Raising a lower bound a few operators at a time: the out-of-plane π electrons of ethynol

Ethynol (C₂H₂O, SMILES C#CO, with its heavy atoms numbered from the left). It lies in the xy plane. Bond lengths in Å: C1–C2 1.20. We keep 4 electrons in 8 localized RHF/cc-pVDZ orbitals, and freeze the other 18. Filled in the mean field: 1 = pz(O), 2 = πz(C1–C2). Empty: 3 = πz*(C1–C2), 4 = outer pz(O), 5 = outer πz(C1–C2), 6 = outer σ(C1–C2–O), 7 = outer πz(C2–O), 8 = outer dz²(C1) − dz²(O). Outer orbitals lie beyond the valence shells.

Let a_p and b_p remove an up and a down electron from orbital p, and E_pq = a_p†a_q + b_p†b_q. Then H = Σ h_pq E_pq + ½ Σ (pq|rs) (E_pq E_rs − δ_qr E_ps) is defined by these rounded integrals, with h_pq = h_qp and (pq|rs) = (qp|rs) = (rs|pq). Any others are set to zero. That can drop small repulsion integrals. With that and the rounding, this H is only a model of the active space. Energies are in millihartree.
h11 = −1853, h22 = −1432, h33 = −1109, h44 = −458, h55 = −484, h66 = −228, h77 = 18, h88 = 349, h12 = −102, h13 = −49, h14 = 209, h15 = −43, h17 = −70, h23 = 140, h24 = 14, h25 = 144, h27 = −28, h34 = 58, h35 = −48, h37 = 130, h45 = −90, h47 = 37, h57 = 17, h68 = −162
(11|11) = 743, (11|22) = 269, (11|33) = 333, (11|44) = 619, (11|55) = 229, (11|66) = 351, (11|77) = 528, (11|88) = 595, (22|22) = 489, (22|33) = 482, (22|44) = 264, (22|55) = 404, (22|66) = 426, (22|77) = 372, (22|88) = 303, (33|33) = 513, (33|44) = 314, (33|55) = 393, (33|66) = 427, (33|77) = 411, (33|88) = 343, (44|44) = 556, (44|55) = 226, (44|66) = 322, (44|77) = 451, (44|88) = 496, (55|55) = 371, (55|66) = 351, (55|77) = 300, (55|88) = 260, (66|66) = 414, (66|77) = 394, (66|88) = 359, (77|77) = 508, (77|88) = 468, (88|88) = 530
(13|13) = 38, (14|14) = 137, (16|16) = 27, (17|17) = 67, (18|18) = 98, (23|23) = 130, (25|25) = 67, (26|26) = 60, (27|27) = 29, (28|28) = 16, (34|34) = 27, (35|35) = 45, (36|36) = 23, (37|37) = 40, (47|47) = 16, (48|48) = 21, (56|56) = 14, (67|67) = 12, (68|68) = 100, (78|78) = 14
(11|12) = 15, (11|13) = 107, (11|14) = −183, (11|15) = 25, (11|23) = −72, (11|25) = −23, (11|27) = 29, (11|34) = −78, (11|35) = 14, (11|37) = −66, (11|45) = −38, (11|57) = 24, (11|68) = −171, (22|13) = −42, (22|14) = −14, (22|17) = 34, (22|24) = −23, (22|25) = −98, (22|27) = −19, (22|34) = 38, (22|35) = −25, (22|37) = 36, (22|45) = 21, (22|47) = 35, (22|68) = 74, (33|13) = −34, (33|14) = −35, (33|15) = 12, (33|17) = 39, (33|23) = −22, (33|24) = −23, (33|25) = −104, (33|34) = 33, (33|35) = −15, (33|37) = 20, (33|45) = 18, (33|47) = 32, (33|68) = 41, (44|12) = 14, (44|13) = 80, (44|14) = −134, (44|15) = 20, (44|23) = −67, (44|25) = −24, (44|27) = 18, (44|34) = −59, (44|35) = 12, (44|37) = −51, (44|45) = −30, (44|57) = 20, (44|68) = −125, (55|13) = −31, (55|17) = 18, (55|23) = 39, (55|25) = −65, (55|34) = 26, (55|35) = −32, (55|37) = 38, (55|45) = 13, (55|47) = 25, (55|68) = 63, (66|13) = −14, (66|14) = −34, (66|17) = 33, (66|23) = −24, (66|24) = −15, (66|25) = −62, (66|27) = −13, (66|34) = 12, (66|47) = 24, (66|68) = 24, (77|12) = 16, (77|13) = 28, (77|14) = −82, (77|15) = 15, (77|17) = 38, (77|23) = −65, (77|25) = −58, (77|27) = 14, (77|34) = −20, (77|37) = −38, (77|57) = 17, (77|68) = −69, (88|13) = 66, (88|14) = −106, (88|15) = 16, (88|23) = −42, (88|25) = −32, (88|27) = 17, (88|34) = −42, (88|37) = −40, (88|45) = −22, (88|57) = 17, (88|68) = −117
(12|23) = −26, (12|37) = −12, (13|14) = −50, (13|17) = −18, (13|25) = 13, (13|34) = −26, (13|37) = −15, (13|45) = −15, (13|68) = −48, (14|15) = −17, (14|34) = 41, (14|45) = 17, (14|68) = 44, (16|18) = −49, (16|38) = −12, (17|23) = −23, (18|26) = −13, (18|38) = 19, (23|24) = 18, (23|27) = 12, (23|35) = −55, (23|37) = 48, (23|57) = −18, (23|68) = 43, (25|34) = −18, (25|35) = 24, (25|37) = −17, (25|68) = −19, (26|28) = 28, (26|56) = 17, (26|67) = −12, (27|68) = −19, (34|37) = 15, (34|68) = 35, (35|37) = −21, (35|68) = −16, (37|68) = 42, (45|68) = 18, (47|68) = 16

E₀ is the lowest energy of this finite-basis H for 4 electrons with total spin 0. ⟨H⟩ is linear in the moments γ_pq = ⟨E_pq⟩ and Γ(pq|rs) = ⟨E_pq E_rs⟩ − δ_qr γ_ps, the spin-free one- and two-electron reduced density matrices (RDMs). As H is real, we can take the state to be real, with γ_pq = γ_qp and Γ(pq|rs) = Γ(rs|pq) = Γ(qp|sr). Minimizing ⟨H⟩ over all values of the moments that meet a chosen set of necessary conditions is a semidefinite program, and gives a lower bound (the variational 2-RDM method, or bootstrap).

Our operators are the excitations E_pq, the triplet excitations M_pq = √6 b_p†a_q, the singlet pairs S_pq = b_q a_p + b_p a_q, the triplet pairs T_pq = √6 a_q a_p, the hole pairs S† and T†, and c_p = √2 a_p and c†. The square roots only clear fractions. Averaging a state over all directions of its spin leaves γ and Γ unchanged, so we always do so, for trial states too. Then γ and Γ determine the averages of our operators' products. Normal ordering gives
⟨E_pq†E_rs⟩ = δ_pr γ_qs + Γ(qp|rs)
⟨M_pq†M_rs⟩ = 3δ_pr γ_qs − Γ(qp|rs) − 2Γ(qs|rp)
⟨S_pq†S_rs⟩ = Γ(pr|qs) + Γ(ps|qr)
⟨T_pq†T_rs⟩ = Γ(pr|qs) − Γ(ps|qr)
For holes, add 2δ_pq w_rs + 2δ_rs w_pq − δ_ps w_rq − δ_rq w_ps to each Γ(pq|rs), where w = δ − γ.

The N-representability conditions that we impose are:
- Sum rules, two for the number of electrons and one for the total spin: Σ γ_pp = 4, Σ_r Γ(pq|rr) = 3γ_pq and Σ_r Γ(pr|rq) = 0.
- Box bounds: 0 ≤ γ_pp ≤ 2, 0 ≤ Γ(pp|qq) ≤ 4, and any other γ is within ±1 and Γ within ±2.
- ⟨A†A⟩ ≥ 0 for each single operator A above.
- The square O†O has ⟨O†O⟩ ≥ 0 for every real combination O of the operators in a chosen basis, so that their moment matrix ⟨A†B⟩ is positive semidefinite. It has a block for each type of operator, and the constant 1 counts as type E. Complete blocks give the P (S, T), Q (S†, T†) and G (E, M) conditions.

This H is small enough to diagonalize, so we do that first. To make a trial state, we take the main kets of the exact lowest state, and optimize and round their amplitudes. This trial state, which we don't normalize, gives an upper bound. In its kets, pq creates the singlet pair a_p†b_q† + a_q†b_p†, and pp creates a_p†b_p†.
ψ = 500|11 22⟩ − 75|11 33⟩ − 27|22 44⟩ − 18|11 55⟩ + 14|22 34⟩ − 13|22 33⟩ − 12|11 66⟩ − 11|22 88⟩ + 9|15 22⟩ − 9|22 77⟩ − 8|12 33⟩ − 6|11 34⟩ − 6|11 68⟩ + 6|22 68⟩ − 4|11 25⟩ + 4|17 23⟩ + 4|22 37⟩ + 4|33 44⟩ + 3|11 24⟩ − 3|11 35⟩ − 3|11 77⟩ − 3|11 88⟩ − 3|13 25⟩ − 3|22 66⟩ + 2|14 22⟩ + 2|18 26⟩ + 2|22 45⟩ + 2|33 88⟩ − |11 37⟩ + |12 34⟩ − |13 44⟩ + |33 77⟩
Its energy is U ≈ −4304.697, and its correlation energy, counted from its first ket, is 43. The orbitals hold 1.99, 1.95, 0.05, 0.01, 0.00, 0.00, 0.00 and 0.00 electrons. By the gap we mean U minus the lower bound, and by a gain or loss a rise or fall of the lower bound. We also solve with complete blocks beforehand, and use that bound and E₀ to judge our progress and decide when to stop.

We start from the 197 operators that come nearest to annihilating ψ, and add 5 by a quick search that, after each solve, takes the candidate with the highest estimated gain per operator. That gives this basis:
Block E: all but the constant, E11, E22, E41, E42, E51, E52, E61, E71, E72, E81 and E82
Block M: all but M31, M32, M41, M42, M51, M52, M61, M62, M71, M72, M81 and M82
Block S: all but S12
Block S†: S11†, S12†, S13†, S14†, S15†, S16†, S17†, S18†, S22†, S23†, S24†, S25†, S26†, S27†, S28†
Block T: all but T12 and T13
Block T†: T12†, T13†, T14†, T15†, T16†, T17†, T18†, T23†, T24†, T25†, T26†, T27†, T28†
Block c: all but c1 and c2
Block c†: c1†, c2†
The bound is then −4319.06.

At each step we look for single operators or small groups that would rule out the current minimizer, and shortlist them, mainly by cheap estimates that use ψ. We try each candidate by solving again, and keep the one that raises the bound most per operator. Those that we show or work through are picked afterwards: the winner, and a sample that favours large gains and violations. Choices are made before rounding, and ties or very near ties are broken arbitrarily. Gains, losses and computed bounds follow from the rounded gaps, so a very small gain or loss shows as zero. Moments, matrix entries, weights and other diagnostics are each rounded from unrounded values, so they can disagree in the last digits, or show as zero when small. Numbers are computed in floating point unless they are called proved. Proved bounds are rounded outwards, and the windows between them come from the printed numbers, as do percentages. By the minimizer we mean the optimal moments, taken near their analytic centre if they aren't unique.

In tables, O combines the new operators, and perhaps some already in the basis, so that its square has a negative average at the minimizer.

Steps 1 and 2, showing only what we keep:
step | gap | add | O | ⟨O†O⟩ | in ψ | gain
1 | 14.36 | E11, E22 | E11 − E22 − 0.7 E33 − 0.7 E34 + 0.7 E44 | −0.048 | 0.026 | 5.31
2 | 9.05 | E41 | E14 + 0.1 E21 + 0.06 E41 − 0.03 E31 | −0.0036 | 0.00072 | 1.67

The dual solution is a certificate: it writes ⟨H⟩ as the bound plus nonnegative terms, such as weighted squares. A term's slack is its value in ψ, so the slacks add up to the gap and show where the bound, or ψ, falls short. In a tight certificate, an operator's square can therefore have a large weight only if the operator nearly annihilates ψ. A certificate's split into squares isn't unique, so squares that we quote in different places can come from different splits. If a square averages to −v at the minimizer, forcing it up to zero should raise the bound by about kv²/2, where k is its stiffness. A new operator often gains more than that, since it allows other squares too. One extra solve gives the stiffness of every square: 1/k = gᵀ(∇²Φ)⁻¹g, where g is the gradient of that average with respect to the independent moments, and Φ = −μ Σ log det is the interior-point solver's barrier, summed over the blocks and scalar inequalities, at the central path's point with μ = gap/200.

Step 3. The gap is 7.38. We try 26 candidates, and show 11.
Slack in each block or other part of the certificate, leaving out any that rounds to zero: E 4.6, M 1.0, S 1.4, S† 0.1, T 0.3.
Terms with most slack, taking at most one from each block: the square of E25 − 0.72 E35 + 0.7 E13 + 0.53 E11 + … with weight 118 has 1.5; the square of S77 + 0.65 S88 + 0.48 S33 + 0.47 S44 + … with weight 167 has 0.6.
(a) The minimizer has Γ(13|25) = −0.10 (−0.02 in ψ; coefficient 26 in ⟨H⟩, counting every term with this moment). For A = E25, B = E13, C = E31 and D = E52,
⟨A†A⟩ = γ55 + Γ(25|52) = 0.007
⟨A†B⟩ = Γ(13|52) = 0.0038, ⟨B†B⟩ = γ33 + Γ(13|31) = 0.009
⟨A†C⟩ = Γ(13|25) = −0.102, ⟨B†C⟩ = Γ(13|13) = −0.090, ⟨C†C⟩ = γ11 + Γ(13|31) = 1.94
⟨A†D⟩ = Γ(25|25) = −0.107, ⟨B†D⟩ = Γ(13|25) = −0.102, ⟨C†D⟩ = Γ(13|52) = 0.00, ⟨D†D⟩ = γ22 + Γ(25|52) = 1.95
So O = A + 0.8B + 0.1C + 0.1D has ⟨O†O⟩ = −0.015, against 0.016 in ψ.
Adding E52 would give the enlarged matrix the lowest eigenvalue −0.011, whose eigenvector's square has stiffness 8700, which suggests a gain of 0.53. It gains 1.22.
(b) The minimizer has Γ(25|25) = −0.11 (−0.07 in ψ; coefficient 67 in ⟨H⟩) and Γ(12|52) = −0.002 (0.001 in ψ; coefficient 0 in ⟨H⟩). For A = M25, B = M12 and C = M52,
⟨A†A⟩ = 3γ55 − 2Γ(22|55) − Γ(25|52) = 0.017
⟨A†B⟩ = −3Γ(12|52) = 0.007, ⟨B†B⟩ = 3γ22 − 2Γ(11|22) − Γ(12|21) = 0.017
⟨A†C⟩ = −3Γ(25|25) = 0.32, ⟨B†C⟩ = −Γ(12|25) − 2Γ(15|22) = −0.12, ⟨C†C⟩ = 3γ22 − 2Γ(22|55) − Γ(25|52) = 5.83
So O = A − 0.6B − 0.07C has ⟨O†O⟩ = −0.012, against 0.017 in ψ.
Adding M52 would give eigenvalue −0.012 and stiffness 7.3, so we expect less than 0.01. It gains 0.40.
Gains from other candidates: E42 → 0.15; E51 → 0.23; E71 → 0.92; E81 → 0.72; M32 → 0.94; M41 → 0.06; S33† → 0.13; S45† → 0.01; T13 → 0.10.
We keep E52, which moves an electron from πz(C1–C2) to outer πz(C1–C2).

Step 4. The gap is 6.16. We try 24 candidates, and show 9.
(a) The minimizer has Γ(22|33) = 0.015 (0.007 in ψ) and Γ(13|25) = −0.047 (−0.023 in ψ; coefficient 26 in ⟨H⟩). For A = M15, B = M23 and C = M32,
⟨A†A⟩ = 3γ55 − 2Γ(11|55) − Γ(15|51) = 0.006
⟨A†B⟩ = −2Γ(12|35) − Γ(15|32) = −0.001, ⟨B†B⟩ = 3γ33 − 2Γ(22|33) − Γ(23|32) = 0.134
⟨A†C⟩ = −2Γ(13|25) − Γ(15|23) = 0.087, ⟨B†C⟩ = −3Γ(23|23) = 0.873, ⟨C†C⟩ = 3γ22 − 2Γ(22|33) − Γ(23|32) = 5.82
So O = A + B − 0.16C has ⟨O†O⟩ = −0.020, against 0.0032 in ψ.
Adding M32 would give eigenvalue −0.020 and stiffness 1300, so we expect 0.26. It gains 0.40.
(b) The minimizer has Γ(17|23) = 0.066 (0.031 in ψ; coefficient −46 in ⟨H⟩). For A = E17, B = E23, C = E32 and D = E71,
⟨A†A⟩ = γ77 + Γ(17|71) = 0.0028
⟨A†B⟩ = Γ(17|32) = −0.0095, ⟨B†B⟩ = γ33 + Γ(23|32) = 0.0457
⟨A†C⟩ = Γ(17|23) = 0.066, ⟨B†C⟩ = Γ(23|23) = −0.291, ⟨C†C⟩ = γ22 + Γ(23|32) = 1.94
⟨A†D⟩ = Γ(17|17) = −0.055, ⟨B†D⟩ = Γ(17|23) = 0.066, ⟨C†D⟩ = Γ(17|32) = −0.01, ⟨D†D⟩ = γ11 + Γ(17|71) = 1.98
So O = A − 0.8B − 0.15C + 0.05D has ⟨O†O⟩ = −0.0044, against 0.0017 in ψ.
Adding E71 would give eigenvalue −0.0036 and stiffness 360, so we expect less than 0.01. It gains 0.83.
Gains from other candidates: E81 → 0.64; E82 → 0.07; M51 → 0.06; S12 → 0.62; S33† → 0.13; S34† → 0.02; S44† → 0.04.
We keep E71, which moves an electron from pz(O) to outer πz(C2–O).

Step 5. The gap is 5.33. We try 24 candidates, and show 11.
Slack by part: E 3.1, M 0.9, S 1.0, T 0.3.
(a) The minimizer has Γ(22|33) = 0.015 (0.007 in ψ) and Γ(12|35) = 0.002 (−0.002 in ψ; coefficient 0 in ⟨H⟩). For A = M15, B = M23 and C = M32,
⟨A†A⟩ = 3γ55 − 2Γ(11|55) − Γ(15|51) = 0.006
⟨A†B⟩ = −2Γ(12|35) − Γ(15|32) = −0.002, ⟨B†B⟩ = 3γ33 − 2Γ(22|33) − Γ(23|32) = 0.138
⟨A†C⟩ = −2Γ(13|25) − Γ(15|23) = 0.079, ⟨B†C⟩ = −3Γ(23|23) = 0.878, ⟨C†C⟩ = 3γ22 − 2Γ(22|33) − Γ(23|32) = 5.81
So O = A + B − 0.16C has ⟨O†O⟩ = −0.018, against 0.0032 in ψ.
Adding M32 would give eigenvalue −0.017 and stiffness 1400, so we expect 0.20. It gains 0.30.
(b) The minimizer has Γ(18|26) = 0.06 (0.02 in ψ; coefficient −26 in ⟨H⟩). For A = E26, B = E18, C = E62 and D = E81,
⟨A†A⟩ = γ66 + Γ(26|62) = 0.0016
⟨A†B⟩ = Γ(18|62) = −0.0016, ⟨B†B⟩ = γ88 + Γ(18|81) = 0.0024
⟨A†C⟩ = Γ(26|26) = −0.050, ⟨B†C⟩ = Γ(18|26) = 0.062, ⟨C†C⟩ = γ22 + Γ(26|62) = 1.95
⟨A†D⟩ = Γ(18|26) = 0.062, ⟨B†D⟩ = Γ(18|18) = −0.050, ⟨C†D⟩ = Γ(18|62) = 0.00, ⟨D†D⟩ = γ11 + Γ(18|81) = 1.98
So O = A − 0.8B + 0.05C − 0.05D has ⟨O†O⟩ = −0.0046, against 0.0024 in ψ.
Adding E81 would give eigenvalue −0.0032 and stiffness 1200, so we expect 0.01. It gains 0.63.
Gains from other candidates: E42 → 0.21; E61 → 0.08; M42 → 0.18; S12 → 0.38; S33† → 0.12; S34† → 0.02; S44† → 0.04; S68† → 0.00; T13 → 0.07.
We keep E81. To see why E18 and E81 go together, note that E18|22 88⟩ = E81|11 22⟩. These kets have amplitudes −11 and 500 in ψ, so they cancel in E18 + 0.022 E81. Its square averages to 0.00041 in ψ, against 0.0014 for E18 alone.

Step 6. The gap is 4.70. We try 24 candidates, and show 10.
(a) The minimizer has Γ(22|33) = 0.015 (0.007 in ψ) and Γ(13|25) = −0.046 (−0.023 in ψ; coefficient 26 in ⟨H⟩). For A = M15, B = M23 and C = M32,
⟨A†A⟩ = 3γ55 − 2Γ(11|55) − Γ(15|51) = 0.006
⟨A†B⟩ = −2Γ(12|35) − Γ(15|32) = −0.002, ⟨B†B⟩ = 3γ33 − 2Γ(22|33) − Γ(23|32) = 0.138
⟨A†C⟩ = −2Γ(13|25) − Γ(15|23) = 0.081, ⟨B†C⟩ = −3Γ(23|23) = 0.879, ⟨C†C⟩ = 3γ22 − 2Γ(22|33) − Γ(23|32) = 5.81
So O = A + B − 0.16C has ⟨O†O⟩ = −0.018, against 0.0032 in ψ.
Adding M32 would give eigenvalue −0.017 and stiffness 1400, so we expect 0.20. It gains 0.30.
(b) The minimizer has Γ(13|13) = −0.09 (−0.05 in ψ; coefficient 38 in ⟨H⟩) and Γ(13|23) = 0.046 (0.031 in ψ; coefficient 0 in ⟨H⟩). For A = S33, B = S22, C = S11 and D = S12,
⟨A†A⟩ = 2Γ(33|33) = 0.1001
⟨A†B⟩ = 2Γ(23|23) = −0.5862, ⟨B†B⟩ = 2Γ(22|22) = 3.869
⟨A†C⟩ = 2Γ(13|13) = −0.189, ⟨B†C⟩ = 2Γ(12|12) = 0.01, ⟨C†C⟩ = 2Γ(11|11) = 3.94
⟨A†D⟩ = 2Γ(13|23) = 0.092, ⟨B†D⟩ = 2Γ(12|22) = 0.00, ⟨C†D⟩ = 2Γ(11|12) = 0.02, ⟨D†D⟩ = Γ(11|22) + Γ(12|21) = 1.95
So O = A + 0.15B + 0.05C − 0.05D has ⟨O†O⟩ = −0.0020, against 0.0035 in ψ.
Adding S12 would give eigenvalue −0.0074 and stiffness 5.8, so we expect less than 0.01. It gains 0.40.
Gains from other candidates: E51 → 0.36; M51 → 0.09; M71 → 0.05; M82 → 0.01; S33† → 0.11; S77† → 0.00; T12 → 0.28; T13 → 0.06.
We keep S12, which takes a singlet pair from pz(O) and πz(C1–C2).

Step 7. The gap is 4.30. We try 24 candidates, and show 9.
The off-diagonal moments that lower the minimizer's energy most, relative to ψ, are Γ(11|13) = −0.011 (0.000 in ψ; coefficient 214 in ⟨H⟩), γ15 = 0.056 (0.035 in ψ; coefficient −86 in ⟨H⟩) and Γ(13|13) = −0.09 (−0.05 in ψ; coefficient 38 in ⟨H⟩).
add | lowest eigenvector of the enlarged matrix | eigenvalue −v | eigenvector's square in ψ | k | kv²/2 | gain
E51 | 0.5 E14 + 0.4 E24 + 0.3 E23 − 0.03 E51 + … | −0.0016 | 0.0016 | 80000 | 0.10 | 0.45
M32 | 0.7 M23 + 0.4 M15 + 0.4 M24 − 0.1 M32 + … | −0.013 | 0.0037 | 1900 | 0.16 | 0.25
M41 | 0.6 M14 + 0.6 M35 − 0.4 M13 − 0.05 M41 + … | −0.0040 | 0.0035 | 9600 | 0.08 | 0.15
M52 | 0.7 M25 − 0.5 M12 − 0.3 M35 − 0.05 M52 + … | −0.0062 | 0.011 | 3700 | 0.07 | 0.17
M81 | 0.7 M18 + 0.3 M56 + 0.3 M65 − 0.03 M81 + … | −0.0010 | 0.00051 | 32000 | 0.02 | 0.01
S33† | 0.7 S22† + 0.6 S11† − 0.2 S23† + 0.1 S33† + … | −0.018 | 0.014 | 520 | 0.08 | 0.09
S45† | 0.7 S23† − 0.6 S11† + 0.3 S14† + 0.021 S45† + … | −0.00071 | 0.011 | 2700 | <0.01 | 0.00
S77† | 0.7 S23† − 0.6 S11† + 0.2 S14† − 0.013 S77† + … | −0.00060 | 0.012 | 2500 | <0.01 | 0.00
T12 | 0.8 T25 − 0.4 T14 + 0.3 T35 + 0.04 T12 + … | −0.0053 | 0.0024 | 16000 | 0.22 | 0.36
We keep E51, which moves an electron from pz(O) to outer πz(C1–C2).

Step 8. The gap is 3.85. We try 24 candidates, and show 10.
(a) The minimizer has Γ(25|25) = −0.081 (−0.070 in ψ; coefficient 67 in ⟨H⟩) and Γ(12|52) = −0.0001 (0.0013 in ψ; coefficient 0 in ⟨H⟩). For A = M25, B = M12 and C = M52,
⟨A†A⟩ = 3γ55 − 2Γ(22|55) − Γ(25|52) = 0.0103
⟨A†B⟩ = −3Γ(12|52) = 0.0002, ⟨B†B⟩ = 3γ22 − 2Γ(11|22) − Γ(12|21) = 0.016
⟨A†C⟩ = −3Γ(25|25) = 0.243, ⟨B†C⟩ = −Γ(12|25) − 2Γ(15|22) = −0.136, ⟨C†C⟩ = 3γ22 − 2Γ(22|55) − Γ(25|52) = 5.84
So O = A − 0.4B − 0.05C has ⟨O†O⟩ = −0.0024, against 0.0067 in ψ.
Adding M52 would give eigenvalue −0.0044 and stiffness 5400, so we expect 0.05. It gains 0.16.
(b) The minimizer has Γ(11|24) = 0.07 (0.02 in ψ; coefficient 0 in ⟨H⟩) and Γ(15|22) = 0.090 (0.070 in ψ; coefficient 0 in ⟨H⟩). For A = T25, B = T14 and C = T12,
⟨A†A⟩ = Γ(22|55) − Γ(25|52) = 0.0018
⟨A†B⟩ = Γ(12|45) − Γ(15|42) = −0.0011, ⟨B†B⟩ = Γ(11|44) − Γ(14|41) = 0.0020
⟨A†C⟩ = Γ(12|25) − Γ(15|22) = −0.134, ⟨B†C⟩ = Γ(11|24) − Γ(12|41) = 0.105, ⟨C†C⟩ = Γ(11|22) − Γ(12|21) = 5.80
So O = A − 0.6B + 0.03C has ⟨O†O⟩ = −0.0028, against 0.00082 in ψ.
Adding T12 would give eigenvalue −0.0037 and stiffness 22000, so we expect 0.15. It gains 0.21.
Gains from other candidates: E42 → 0.20; E61 → 0.14; M32 → 0.24; M42 → 0.21; M81 → 0.02; S33† → 0.09; S34† → 0.02; S68† → 0.00.
We keep M32, which moves an electron from πz(C1–C2) to πz*(C1–C2) and flips its spin. Note that M23|11 33⟩ = −M32|11 22⟩. These kets have amplitudes −75 and 500 in ψ, so they cancel in M23 − 0.15 M32. Its square averages to 0.0031 in ψ, against 0.13 for M23 alone.

Step 9. The gap is 3.61. We try 28 candidates, and show 9.
Slack by part: E 1.62, M 0.90, S 0.84, T 0.25.
Terms with most slack: the square of E11 − 0.99 E22 − 0.92 E14 + 0.86 E13 + … with weight 85 has 0.6; the square of S33 + 0.86 S77 − 0.83 S68 + 0.76 S44 + … with weight 57 has 0.39.
(a) The minimizer has Γ(13|13) = −0.10 (−0.05 in ψ; coefficient 38 in ⟨H⟩) and Γ(11|34) = 0.0034 (0.0068 in ψ; coefficient −156 in ⟨H⟩). For A = M14, B = M13, C = M41 and D = M31,
⟨A†A⟩ = 3γ44 − 2Γ(11|44) − Γ(14|41) = 0.0216
⟨A†B⟩ = 3γ34 − 2Γ(11|34) − Γ(13|41) = −0.0082, ⟨B†B⟩ = 3γ33 − 2Γ(11|33) − Γ(13|31) = 0.020
⟨A†C⟩ = −3Γ(14|14) = 0.336, ⟨B†C⟩ = −3Γ(13|14) = −0.145, ⟨C†C⟩ = 3γ11 − 2Γ(11|44) − Γ(14|41) = 5.95
⟨A†D⟩ = −3Γ(13|14) = −0.145, ⟨B†D⟩ = −3Γ(13|13) = 0.290, ⟨C†D⟩ = −2Γ(11|34) − Γ(13|41) = 0.00, ⟨D†D⟩ = 3γ11 − 2Γ(11|33) − Γ(13|31) = 5.81
So O = A − 0.8B − 0.08C + 0.07D has ⟨O†O⟩ = −0.011, against 0.0051 in ψ.
Adding M31 and M41 would give eigenvalue −0.013 and stiffness 3300, so we expect 0.28. They gain 0.61, and separately they gain 0.13 and 0.12.
(b) The minimizer has Γ(11|11) = 1.973 (1.984 in ψ) and Γ(13|13) = −0.10 (−0.05 in ψ; coefficient 38 in ⟨H⟩). For A = S11†, B = S44† and C = S33†,
⟨A†A⟩ = 4 − 4γ11 + 2Γ(11|11) = 0.014
⟨A†B⟩ = 2Γ(14|14) = −0.224, ⟨B†B⟩ = 4 − 4γ44 + 2Γ(44|44) = 3.98
⟨A†C⟩ = 2Γ(13|13) = −0.19, ⟨B†C⟩ = 2Γ(34|34) = 0.01, ⟨C†C⟩ = 4 − 4γ33 + 2Γ(33|33) = 3.89
So O = A + 0.06B + 0.05C has ⟨O†O⟩ = −0.0078, against 0.014 in ψ.
Adding S33† and S44† would give eigenvalue −0.020 and stiffness 560, so we expect 0.11. They gain 0.17, and separately they gain 0.04 and 0.02.
Gains from other candidates: E42 → 0.16; E61 → 0.13; M31 → 0.13; M41 → 0.12; M42 → 0.18; S33†, S44† and S77† → 0.23; S68† → 0.00.
We keep M31 and M41. Note that M14|22 44⟩ = −M41|11 22⟩. These kets have amplitudes −27 and 500 in ψ, so they cancel in M14 − 0.054 M41. Its square averages to 0.0047 in ψ, against 0.022 for M14 alone. The new certificate has M41 in the square of M14 − 0.35 M13 + 0.26 M88 − 0.06 M41 + …, with weight 151, and its cross terms with M41 supply 58 of the coefficient 137 of Γ(14|14) in ⟨H⟩.

Step 10. The gap is 2.995. We try 24 candidates, and show 8.
Off the diagonal, the energy is lowered most by Γ(11|13) = −0.008 (0.000 in ψ; coefficient 214 in ⟨H⟩), Γ(13|13) = −0.09 (−0.05 in ψ; coefficient 38 in ⟨H⟩) and Γ(14|14) = −0.113 (−0.107 in ψ; coefficient 137 in ⟨H⟩).
add | eigenvector | −v | in ψ | k | kv²/2 | gain
E61 | 0.6 E18 − 0.6 E28 − 0.3 E16 − 0.03 E61 + … | −0.00087 | 0.00049 | 200000 | 0.076 | 0.146
E82 | 0.7 E16 + 0.6 E26 + 0.3 E28 + 0.025 E82 + … | −0.0011 | 0.00048 | 99000 | 0.060 | 0.144
M42 | 0.6 M44 + 0.5 M23 − 0.3 M22 − 0.019 M42 + … | −0.0017 | 0.0013 | 38000 | 0.055 | 0.126
M51 | 0.6 M55 − 0.5 M14 − 0.3 M11 − 0.03 M51 + … | −0.0022 | 0.0011 | 29000 | 0.070 | 0.166
S33† | 0.6 S22† + 0.6 S11† − 0.4 S23† + 0.1 S33† + … | −0.0050 | 0.012 | 670 | 0.008 | 0.010
S33†, S44† | 0.8 S11† + 0.5 S22† − 0.4 S23† + 0.1 S33† + … | −0.010 | 0.0094 | 630 | 0.032 | 0.039
T12 | 0.6 T25 + 0.5 T68 − 0.4 T14 + 0.03 T12 + … | −0.0034 | 0.00077 | 25000 | 0.14 | 0.156
T13 | 0.5 T23 + 0.5 T14 + 0.3 T45 − 0.2 T13 + … | −0.0023 | 0.00064 | 20000 | 0.053 | 0.094
We keep M51, which moves an electron from pz(O) to outer πz(C1–C2) and flips its spin. Note that M55|15 22⟩ = M51|11 22⟩. These kets have amplitudes 9 and 500 in ψ, so they cancel in M55 − 0.018 M51. Its square averages to 0.0011 in ψ, against 0.0030 for M55 alone.

Step 11. The gap is 2.829. We try 23 candidates, and show 7.
(a) The minimizer has Γ(16|28) = −0.038 (−0.008 in ψ; coefficient 0 in ⟨H⟩). For A = E28, B = E18, C = E61 and D = E62,
⟨A†A⟩ = γ88 + Γ(28|82) = 0.00084
⟨A†B⟩ = Γ(18|82) = −0.00051, ⟨B†B⟩ = γ88 + Γ(18|81) = 0.0017
⟨A†C⟩ = Γ(16|28) = −0.0377, ⟨B†C⟩ = Γ(16|18) = 0.027, ⟨C†C⟩ = γ11 + Γ(16|61) = 1.98
⟨A†D⟩ = Γ(26|28) = −0.0257, ⟨B†D⟩ = Γ(18|26) = 0.038, ⟨C†D⟩ = γ12 + Γ(16|62) = 0.01, ⟨D†D⟩ = γ22 + Γ(26|62) = 1.95
So O = A − 0.4B + 0.02C + 0.02D has ⟨O†O⟩ = −0.00048, against 0.00057 in ψ.
Adding E61 would give eigenvalue −0.00091 and stiffness 170000, so we expect 0.070. It gains 0.156.
(b) The minimizer has Γ(12|13) = 0.004 (0.000 in ψ; coefficient 0 in ⟨H⟩). For A = S23†, B = S11† and C = S44†,
⟨A†A⟩ = 2 − γ22 − γ33 + Γ(22|33) + Γ(23|32) = 0.0060
⟨A†B⟩ = 2Γ(12|13) = 0.0077, ⟨B†B⟩ = 4 − 4γ11 + 2Γ(11|11) = 0.0207
⟨A†C⟩ = 2Γ(24|34) = −0.001, ⟨B†C⟩ = 2Γ(14|14) = −0.226, ⟨C†C⟩ = 4 − 4γ44 + 2Γ(44|44) = 3.98
So O = A − 0.9B − 0.05C has ⟨O†O⟩ = −0.0014, against 0.018 in ψ.
Adding S44† would give eigenvalue −0.0031 and stiffness 1300, so we expect 0.006. It gains 0.006.
Gains from other candidates: E42 → 0.144; E82 → 0.150; M81 → 0.006; S33† and S44† → 0.046; T12 → 0.130.
We keep E61, which moves an electron from pz(O) to outer σ(C1–C2–O).

Step 12. The gap is 2.673. We try 25 candidates, and show 9.
Slack by part: E 1.20, M 0.62, S 0.61, T 0.24.
Terms with most slack: the square of E34 − 0.88 E11 + 0.87 E22 + 0.69 E33 + … with weight 113 has 0.5; the square of S77 − 0.79 S35 + 0.77 S33 + 0.54 S88 + … with weight 77 has 0.20; the square of M55 + 0.92 M33 + 0.61 M37 + 0.58 M22 + … with weight 51 has 0.15.
add | eigenvector | −v | in ψ | k | kv²/2 | gain
E42 | 0.6 E23 + 0.3 E17 − 0.3 E15 + 0.02 E42 + … | −0.00071 | 0.00076 | 190000 | 0.048 | 0.151
E72 | 0.6 E27 − 0.4 E15 + 0.4 E13 + 0.018 E72 + … | −0.00059 | 0.00058 | 120000 | 0.021 | 0.063
M42 | 0.6 M44 + 0.5 M23 − 0.3 M22 − 0.018 M42 + … | −0.0016 | 0.0011 | 38000 | 0.049 | 0.107
M52 | 0.8 M25 + 0.3 M47 + 0.3 M33 − 0.04 M52 + … | −0.0020 | 0.0011 | 16000 | 0.032 | 0.073
M62, M81, M82 | 0.6 M26 + 0.6 M18 + 0.4 M28 − 0.3 M16 + … | −0.0034 | 0.00090 | 13000 | 0.075 | 0.069
S33† | 0.6 S22† + 0.6 S11† − 0.5 S23† + 0.1 S33† + … | −0.0053 | 0.012 | 680 | 0.010 | 0.012
S33†, S44† | 0.8 S11† + 0.5 S22† − 0.4 S23† + 0.1 S33† + … | −0.010 | 0.010 | 660 | 0.033 | 0.050
T12 | 0.6 T25 − 0.5 T14 + 0.5 T68 + 0.03 T12 + … | −0.0026 | 0.00067 | 24000 | 0.081 | 0.105
T13 | 0.5 T14 + 0.5 T23 + 0.4 T45 − 0.1 T13 + … | −0.0021 | 0.00062 | 22000 | 0.049 | 0.088
We keep E42, which moves an electron from πz(C1–C2) to outer pz(O).

Step 13. The gap is 2.522. We try 29 candidates, and show 10.
add | eigenvector | −v | in ψ | k | kv²/2 | gain
E72 | 0.7 E27 + 0.4 E13 − 0.4 E15 + 0.017 E72 + … | −0.00053 | 0.00055 | 110000 | 0.015 | 0.051
E82 | 0.7 E16 + 0.6 E26 + 0.3 E28 + 0.023 E82 + … | −0.0010 | 0.00036 | 110000 | 0.055 | 0.109
M61, M81 | 0.9 M18 − 0.4 M16 + 0.2 M28 + 0.2 M26 + … | −0.0015 | 0.00059 | 64000 | 0.072 | 0.158
M62, M81, M82 | 0.6 M26 + 0.6 M18 + 0.4 M28 − 0.3 M16 + … | −0.0034 | 0.00091 | 13000 | 0.075 | 0.070
S33† | 0.6 S22† + 0.6 S11† − 0.5 S23† + 0.1 S33† + … | −0.0056 | 0.012 | 660 | 0.010 | 0.014
S33†, S44† | 0.8 S11† + 0.5 S22† − 0.4 S23† + 0.1 S33† + … | −0.011 | 0.010 | 650 | 0.039 | 0.056
S44† | 0.7 S11† − 0.6 S23† + 0.1 S15† + 0.04 S44† + … | −0.0044 | 0.0092 | 1400 | 0.014 | 0.014
S77† | 0.8 S23† − 0.5 S11† − 0.2 S12† − 0.011 S77† + … | −0.00043 | 0.010 | 2000 | <0.001 | 0.001
T12 | 0.6 T25 + 0.5 T68 − 0.4 T14 + 0.03 T12 + … | −0.0022 | 0.00046 | 30000 | 0.073 | 0.083
T13 | 0.5 T23 + 0.5 T45 + 0.4 T14 − 0.1 T13 + … | −0.0019 | 0.00063 | 22000 | 0.040 | 0.073
We keep E82.

Step 14. The gap is 2.413. We try 23 candidates, and show 9.
add | eigenvector | −v | in ψ | k | kv²/2 | gain
E72 | 0.6 E27 + 0.5 E13 − 0.4 E15 + 0.017 E72 + … | −0.00050 | 0.00059 | 120000 | 0.015 | 0.048
M42 | 0.6 M44 + 0.5 M23 − 0.3 M22 − 0.014 M42 + … | −0.0010 | 0.0011 | 58000 | 0.029 | 0.065
M61, M62, M81 | 0.7 M18 + 0.5 M26 + 0.4 M28 − 0.3 M16 + … | −0.0040 | 0.0010 | 15000 | 0.12 | 0.193
M61, M81 | 0.8 M18 − 0.4 M16 + 0.3 M26 + 0.3 M28 + … | −0.0017 | 0.00078 | 49000 | 0.071 | 0.158
S33† | 0.6 S22† + 0.6 S11† − 0.5 S23† + 0.1 S33† + … | −0.0052 | 0.012 | 650 | 0.009 | 0.011
S33†, S44† | 0.8 S11† + 0.5 S22† − 0.4 S23† + 0.1 S33† + … | −0.010 | 0.010 | 640 | 0.032 | 0.049
S33†, S44†, S77† | 0.8 S11† + 0.5 S22† − 0.4 S23† + 0.1 S33† + … | −0.012 | 0.0087 | 620 | 0.045 | 0.074
S34† | 0.8 S23† − 0.6 S11† − 0.1 S15† + 0.03 S34† + … | −0.0014 | 0.0085 | 1800 | 0.002 | 0.002
T12 | 0.6 T25 − 0.4 T14 + 0.4 T68 + 0.03 T12 + … | −0.0019 | 0.00038 | 28000 | 0.051 | 0.073
We keep M61 and M81. Note that M18|22 88⟩ = −M81|11 22⟩. These kets have amplitudes −11 and 500 in ψ, so they cancel in M18 − 0.022 M81. Its square averages to 0.00085 in ψ, against 0.0037 for M18 alone. The new certificate has M81 in the square of M18 − 0.47 M16 + 0.12 M28 − 0.03 M81 + …, with weight 179, and its cross terms with M81 supply 30 of the coefficient 98 of Γ(18|18) in ⟨H⟩.

Step 15. The gap is 2.255. We try 20 candidates, and show 6.
add | eigenvector | −v | in ψ | k | kv²/2 | gain
E72 | 0.6 E27 + 0.5 E13 − 0.4 E15 + 0.017 E72 + … | −0.00052 | 0.00060 | 110000 | 0.015 | 0.050
M42 | 0.6 M44 + 0.5 M23 − 0.3 M22 − 0.015 M42 + … | −0.0011 | 0.0014 | 50000 | 0.030 | 0.067
S33† | 0.6 S22† + 0.6 S11† − 0.5 S23† + 0.1 S33† + … | −0.0041 | 0.012 | 730 | 0.006 | 0.008
S33†, S44† | 0.8 S11† − 0.5 S23† + 0.4 S22† + 0.1 S33† + … | −0.0090 | 0.0095 | 700 | 0.028 | 0.040
S44† | 0.7 S11† − 0.6 S23† − 0.1 S22† + 0.04 S44† + … | −0.0041 | 0.0093 | 1400 | 0.012 | 0.012
T12 | 0.7 T25 − 0.4 T14 − 0.3 T57 + 0.03 T12 + … | −0.0019 | 0.00033 | 29000 | 0.052 | 0.077
We keep T12, which takes a triplet pair from pz(O) and πz(C1–C2).

With 18 operators added, the bound is −4306.875 and the gap is 2.178. We stop here to keep the program small.

To judge what completing one block would gain, we can add up kv²/2 over the negative eigenvectors that it would have at the last minimizer:
block | lowest eigenvalue | Σ kv²/2 | gain
E | −0.00041 | 0.011 | 0.041
M | −0.0031 | 0.14 | 0.364
S† | −0.016 | 0.085 | 0.610
T | −0.0020 | 0.056 | 0.079
T† | 0.0093 | 0 | 0.000
Completing every block, which gives all of P, Q and G, would leave a gap of 1.165. Adding the T1 and T2 conditions as well, ⟨O†O + OO†⟩ ≥ 0 for every cubic O, would leave 0.339.

To see which of the first 14 choices still matter, we take each out of the final basis in turn:
operators | gain when added | loss if removed now
E11, E22 | 5.31 | 6.48
E41 | 1.67 | 0.480
E52 | 1.22 | 0.469
E71 | 0.83 | 0.655
E81 | 0.63 | 0.624
S12 | 0.40 | 0.246
E51 | 0.45 | 0.258
M32 | 0.24 | 0.264
M31, M41 | 0.61 | 0.664
M51 | 0.166 | 0.145
E61 | 0.156 | 0.211
E42 | 0.151 | 0.130
E82 | 0.109 | 0.092
M61, M81 | 0.158 | 0.162

Call an orbital full if it holds over 1.5 electrons in ψ, empty if under 0.5, and otherwise half-full. This is what the bound loses when a whole class of operators is taken out of the basis, leaving aside the constant and any linear operators:
block | takes electrons from | puts them into | operators | loss
E | full | full | 4 | 6.71
E | empty | full | 12 | 7.47
E | full | empty | 11 | 6.08
E | empty | empty | 36 | 7.09
M | full | full | 4 | 0.228
M | empty | full | 12 | 1.03
M | full | empty | 6 | 1.03
M | empty | empty | 36 | 1.01
S | full, full | – | 3 | 66.6
S | empty, full | – | 12 | 0.565
S | empty, empty | – | 21 | 67.8
S† | – | full, full | 3 | 0.000
S† | – | empty, full | 12 | 0.000
T | full, full | – | 1 | 0.077
T | empty, full | – | 11 | 0.691
T | empty, empty | – | 15 | 0.230
T† | – | full, full | 1 | 0.000
T† | – | empty, full | 12 | 0.000

The sum-of-squares certificate for the conditions that we chose, rounded to rational numbers and verified in exact arithmetic, proves E₀ ≥ −4306.876. These are some of its main squares:
weight | operator | slack
294 | S77 − 0.43 S37 + 0.1 S33 + 0.09 S44 + … | 0.07
184 | E23 + 0.35 E37 − 0.25 E35 + 0.18 E34 + … | 0.09
183 | M14 − 0.3 M13 − 0.19 M44 − 0.09 M55 + … | 0.07
153 | E14 − 0.67 E13 + 0.44 E34 − 0.38 E11 + … | 0.15
140 | S55 + 0.32 S33 + 0.16 S34 + 0.15 S37 + … | 0.04
81 | E34 + 0.92 E47 − 0.76 E11 + 0.76 E22 + … | 0.25
Since S77 takes an electron from the nearly empty outer πz(C2–O), it nearly annihilates ψ, and its square averages to only 0.0014 there.

With the trial state, we have proved −4306.876 ≤ E₀ ≤ −4304.697, a window of 2.179, or 5.1% of ψ's correlation energy. Our earlier diagonalization gave E₀ ≈ −4305.032, so the lower bound is off by 1.844 and the upper by 0.335.